Ising model on the lattice of A15 chains, with J₁, J₂, J₃, W and h

The infinite lattice of A15 chains has sites (0,2,−1), (2,−1,0), (2,1,0), (0,2,1), (−1,0,2), (1,0,2), repeated with periods (4,0,0), (0,4,0) and (0,0,4), with metric R² = x² + y² + z². Each site has a spin σ = ±1, and H = Σ J σᵢσⱼ + Σ W σᵢσⱼσₖ − Σ h σᵢ, counting each pair once, with couplings labelled by symmetry class. W acts on every image of the triangle (2,−1,0), (2,1,0), (1,0,2) (4 per site).

class | R² | example | pairs per site
1 | 4 | (2,−1,0) to (2,1,0) | 1
2 | 6 | (2,1,0) to (0,2,1) | 4
3 | 14 | (−2,1,0) to (1,0,2) | 8

Bound the ground-state energy per site, E₀, for (J₁, J₂, J₃, W, h) = (3, 1, −1, 1, 1), (−20, −13, 19, −9, 81) and (20, 3, 5, 2, 23).

With spatial averages M = ⟨σ⟩, C = ⟨σᵢσⱼ⟩ and T = ⟨σᵢσⱼσₖ⟩, the energy per site is E = J₁C₁ + 4J₂C₂ + 8J₃C₃ + 4WT − hM. An inequality that holds in every state of a small cluster can be averaged over all the cluster's symmetry images. That makes it a linear constraint on these moments in any configuration, periodic or not. Below, a, b, c, … are the values on a cluster's sites, in order, and brackets give the classes of their pairs. Each step adds a constraint that the last optimum violates, and minimizes E again. The steps were picked from a wider search, with the final certificate known.

For (3, 1, −1, 1, 1), E = −M + 3C₁ + 4C₂ − 8C₃ + 4T. Term by term, E ≥ −20 at the moments (M, C₁, C₂, C₃, T) = (1, −1, −1, 1, −1).
On the pair a (2,1,0), b (0,2,1) [in class 2], L₁ = ⟨(1−a)(1−b)⟩ = 1 − 2M + C₂ ≥ 0. It was −2 at the last optimum; now linear programming gives E ≥ −19 at (0, −1, −1, 1, −1).
On the triangle a (−2,−1,0), b (0,2,1), c (1,0,2) [bc in class 2; ab, ac in 3], ⟨(b+c−a)²⟩ = 3 + 2C₂ − 4C₃ ≥ 1, as the sum is odd, so L₂ = 1 + C₂ − 2C₃ ≥ 0. It was −2; now E ≥ −12 at (1, −1, 1, 1, −1).
On (2,−1,0), (2,1,0) [in class 1], L₃ = ⟨(1−a)(1−b)⟩ = 1 − 2M + C₁ ≥ 0. It was −2; now E ≥ −11 at (0, −1, −1, 0, −1).
On (2,1,0), (0,2,1), (1,0,2) [all pairs in class 2], (a+b+c)² ≥ 1 gives L₄ = 1 + 3C₂ ≥ 0. It was −2, but (0, −1, −1/3, 1/3, −1) still reaches −11.
On (2,−1,0), (2,1,0), (−1,0,2) [ab in 1; ac, bc in 3], (a+b−c)² ≥ 1 gives L₅ = 1 + C₁ − 2C₃ ≥ 0. It was −2/3; now E ≥ −28/3 at (1/3, −1/3, −1/3, 1/3, −1).
On the tetrahedron a (2,−1,0), b (2,1,0), c (1,0,2), d (3,0,2), add these lines, whose means follow the arrows:
  a + b + c + d → 4M
  2(ab + cd) → 4C₁
  2(ac + ad + bc + bd) → 8C₂
  3(abc + abd + acd + bcd) → 12T
Over 2⁴ states the least sum is −4, so L₆ = 1 + M + C₁ + 2C₂ + 3T ≥ 0. It was −8/3; now E ≥ −52/7 at (5/7, 3/7, 3/7, 5/7, −1).
On (2,−1,0), (2,1,0), (1,0,2) [ab in class 1; abc in T], ⟨(1−a)(1+b)(1−c) + (1+a)(1−b)(1−c)⟩ = 2 − 2M − 2C₁ + 2T, so L₇ = 1 − M − C₁ + T ≥ 0. It was −8/7; now E ≥ −13/2 at (1/2, 0, 0, 1/2, −1/2).
The certificate is E + 13/2 = (15/8)L₂ + (5/8)L₃ + (17/8)L₅ + (17/16)L₆ + (13/16)L₇, in which no term is negative. From above, a search of periodic cells suggests σ = −1 only at (−1,0,−2), (2,−1,0), (0,2,1), (5,0,2), (0,−2,3), (2,1,4), with periods (4,4,4), (4,−4,4), (−4,4,4) (24-site cell). Per cell 12 of 24, 48 of 96 and 48 of 192 pairs are antiparallel, which matches the optimum, so E₀ = −13/2.
Relative to the ordering energy (a uniformly random configuration’s energy minus this one’s), 13/2, the gap went 208%, 192%, 85%, 69%, 69%, 44%, 14%, 0, and dropping one constraint reopens it to 13% (L₂), 49% (L₅), 44% (L₆) or 14% (L₇). Dropping just L₃ costs nothing. For general couplings the multipliers are (24J₂ + h − 2J₁ − 8J₃ − 12W)/8 on L₂, (2J₁ + 8J₂ + 8J₃ − 4W + 3h)/8 on L₃, (2J₁ − 24J₂ − 24J₃ + 12W − h)/8 on L₅, (2J₁ + 8J₂ + 8J₃ + 12W − h)/16 on L₆ and (28W + 3h − 6J₁ − 24J₂ − 24J₃)/16 on L₇. Varying J₃ alone, the proof holds for −13/8 ≤ J₃ ≤ −11/24. Below −13/8 the structure is beaten by σ = −1 everywhere, with moments (−1, 1, 1, 1, −1).

For (−20, −13, 19, −9, 81), E = −81M − 20C₁ − 52C₂ + 152C₃ − 36T. With L₁ to L₇, E ≥ −341 at (1, 1, 1, −1, 1).
On (−2,1,0), (1,0,2) [in class 3], L₈ = ⟨(1−a)(1−b)⟩ = 1 − 2M + C₃ ≥ 0. It was −2; now E ≥ −260 at (0, 1, 1, −1, 1).
On (0,2,−1), (−2,−1,0), (1,0,2) [all pairs in class 3], (a+b+c)² ≥ 1 gives L₉ = 1 + 3C₃ ≥ 0. It was −2; now E ≥ −557/3 at (1/3, 1, 1, −1/3, 1).
On (−2,1,0), (0,2,1), (1,0,2) [ab, bc in 2; ac in 3], (a−b+c)² ≥ 1 gives L₁₀ = 1 − 2C₂ + C₃ ≥ 0. It was −4/3; now E ≥ −151 at (1/3, 1, 1/3, −1/3, 1).
On (2,−1,0), (2,1,0), (0,2,1) [ab in 1; bc in 2; ac in 3], (a−b+c)² ≥ 1 gives L₁₁ = 1 − C₁ − C₂ + C₃ ≥ 0. It was −2/3; now E ≥ −413/3 at (1/3, 1/3, 1/3, −1/3, 1).
On the tetrahedron a (2,−1,0), b (2,1,0), c (−1,0,2), d (1,0,2), add:
  d − (a + b) − 2c → −3M
  ab − 2cd → −C₁
  −(ad + bd) → −2C₂
  2(ac + bc) → 4C₃
  −abd → −T
Over 2⁴ states the least sum is −3, so L₁₂ = 3 − 3M − C₁ − 2C₂ + 4C₃ − T ≥ 0. It was −4/3; now E ≥ −541/5 at (1/5, −3/5, 1/3, −1/3, 1).
On the sites of L₆, add:
  −(a + b + c + d) → −4M
  2(ab + cd) → 4C₁
  2(ac + ad + bc + bd) → 8C₂
  −3(abc + abd + acd + bcd) → −12T
Over 2⁴ states the least sum is −4, so L₁₃ = 1 − M + C₁ + 2C₂ − 3T ≥ 0. It was −32/15; now E ≥ −301/3 at (1/3, −1/3, 1/3, −1/3, 1/3).
On a (0,2,−1), b (2,−1,0), c (2,1,0), d (0,2,1), e (−1,0,2), add:
  −(a + c + d) − 2(b + e) → −7M
  ad → C₁
  ac − cd → 0, in class 2
  2(ab + ae + bd + be + ce) → 10C₃
  −acd → −T
Over 2⁵ states the least sum is −5, so L₁₄ = 5 − 7M + C₁ + 10C₃ − T ≥ 0. It was −4/3; now E ≥ −199/2 at (1/6, 0, 1/3, −1/3, 1/2).
The certificate is E + 199/2 = (115/8)L₉ + (43/8)L₁₀ + (389/16)L₁₂ + (59/16)L₁₃ + (5/8)L₁₄. Take σ = −1 only at (1,0,−2), (3,0,−2), (0,2,−1), (2,1,0), (−2,3,0), (0,2,1), (4,2,1), (1,0,2), (3,0,2), (0,−2,3), with periods (4,4,4), (4,−4,4), (−4,4,4) (24-site cell). Per cell 12 of 24, 32 of 96 and 128 of 192 pairs are antiparallel, which matches the optimum, so E₀ = −199/2.
Relative to the ordering energy, 199/2, the gap went 243%, 161%, 87%, 52%, 38%, 8.7%, 0.84%, 0, and dropping one constraint reopens it to 12% (L₉), 7.2% (L₁₀), 14% (L₁₂), 5.9% (L₁₃) or 0.84% (L₁₄). The simpler choice of σ = −1 only where x ≡ 1 mod 2 (6-site cell) has moments (1/3, 1, −1/3, −1/3, 1/3), so the certificate's nonzero term is L₁₀ = 4/3, and it lies (43/8)·(4/3) = 43/6 above the lower bound.

For (20, 3, 5, 2, 23), E = −23M + 20C₁ + 12C₂ + 40C₃ + 8T. With L₁ to L₁₄, E ≥ −100/3 at (0, −1, 0, −1/3, 0).
On the sites of L₅, (a+b+c)² ≥ 1 gives L₁₅ = 1 + C₁ + 2C₃ ≥ 0. It was −2/3; now E ≥ −333/11 at (3/11, −5/11, −3/11, −3/11, −1/11).
On the sites of L₁₂, add:
  −(a + b + d) − 2c → −5M
  2cd + ab → 3C₁
  ad + bd → 2C₂
  2(ac + bc) → 4C₃
  abd → T
Over 2⁴ states the least sum is −3, so L₁₆ = 3 − 5M + 3C₁ + 2C₂ + 4C₃ + T ≥ 0. It was −16/11; now E ≥ −24 at (0, −1/3, −1/3, −1/3, 0).
On a (−1,0,−2), b (1,0,−2), c (0,−2,−1), d (0,2,−1), e (−2,−1,0), f (2,−1,0), g (−2,1,0), k (2,1,0), l (0,−2,1), m (0,2,1), o (−1,0,2), p (1,0,2), add:
  −(a + b + c + d + e + f + g + k + l + m + o + p) → −12M
  3(ab + cl + dm + eg + fk + op) → 18C₁
  ac + ad + ae + ag + bc + bd + bf + bk + ce + cf + dg + dk + el + eo + fl + fp + gm + go + km + kp + lo + lp + mo + mp → 24C₂
  2(af + ak + al + am + be + bg + bl + bm + cg + ck + co + cp + de + df + do + dp + em + ep + fm + fo + gl + gp + kl + ko) → 48C₃
Over 2¹² states the least sum is −18, so L₁₇ = 3 − 2M + 3C₁ + 4C₂ + 8C₃ ≥ 0. It was −2; now E ≥ −167/7 at (1/7, −1/3, 5/21, −1/3, −3/7).
On (2,−1,0), (2,1,0), (1,0,2) [ab in 1; ac, bc in 2; abc in T], L₁₈ = ⟨(1−a)(1−b)(1+c)⟩ = 1 − M + C₁ − 2C₂ + T ≥ 0. It was −8/21; now E ≥ −206/9 at (2/9, −1/9, 1/9, −1/3, −4/9).
On a (−1,0,−2), b (1,0,−2), c (0,2,−1), d (−2,−1,0), e (2,−1,0), f (−2,1,0), g (2,1,0), k (0,2,1), l (−1,0,2), m (1,0,2), add:
  −2(f + g + l + m) − 3(a + b) − 4c − 5k − 6(d + e) → −35M
  4(ab + ck + df + eg) + 3lm → 19C₁
  ad + be + dl + em + kl + km − (af + bg + fl + gm) → 2C₂
  4(ae + ak + bd + bk + cd + ce + cl + cm + dk + dm + ek + el) + 2(ag + bf + fm + gl) → 56C₃
  2de − 2fg → 0, in a further class 4, with R² = 16
  adf + beg + dfl + egm − klm → 3T
Over 2¹⁰ states the least sum is −27, so L₁₉ = 27 − 35M + 19C₁ + 2C₂ + 56C₃ + 3T ≥ 0. It was −8/3; now E ≥ −133/6 at (1/6, −1/3, 1/12, −1/4, −1/3).
The certificate is E + 133/6 = (5/4)L₆ + (41/24)L₁₆ + (9/4)L₁₇ + (83/48)L₁₈ + (13/48)L₁₉. Take σ = −1 only at (1,0,−10), (0,2,−9), (0,2,−5), (0,2,−1), (2,1,0), (2,3,0), (2,7,0), (2,11,0), (0,−6,1), (0,−2,1), (0,2,1), (2,1,4), (3,0,6), (2,1,8), (3,0,10), with periods (4,0,0), (0,4,4), (0,12,−12) (36-site cell). Per cell 26 of 36, 64 of 144 and 176 of 288 pairs are antiparallel, and the moments are (1/6, −4/9, 1/9, −2/9, −1/6), so −133/6 ≤ E₀ ≤ −389/18. The gap, (5/4)·(4/9) = 5/9, comes from L₆ = 4/9. The search did not close it.
Relative to the ordering energy, 389/18, the gap went 54%, 40%, 11%, 10%, 5.9%, 2.6%, and dropping one constraint widens it to 11% (L₆), 7.1% (L₁₆), 11% (L₁₇), 4.6% (L₁₈) or 5.9% (L₁₉). The simpler choice of σ = −1 only at (0,2,−5), (3,0,−2), (2,−5,0), (2,1,0), (2,5,0), (2,7,0), (0,2,1), (0,6,1), (1,0,2), (0,−2,3), (1,0,6), with periods (4,0,0), (0,4,4), (0,8,−8) (24-site cell) has moments (1/12, −1/2, 1/6, −1/4, −1/12), so the certificate's nonzero terms are L₆ = 2/3, L₁₆ = 1/3 and L₁₉ = 2/3, and it lies (5/4)·(2/3) + (41/24)·(1/3) + (13/48)·(2/3) = 19/12 above the lower bound.

The searches whose results were kept took 2 s.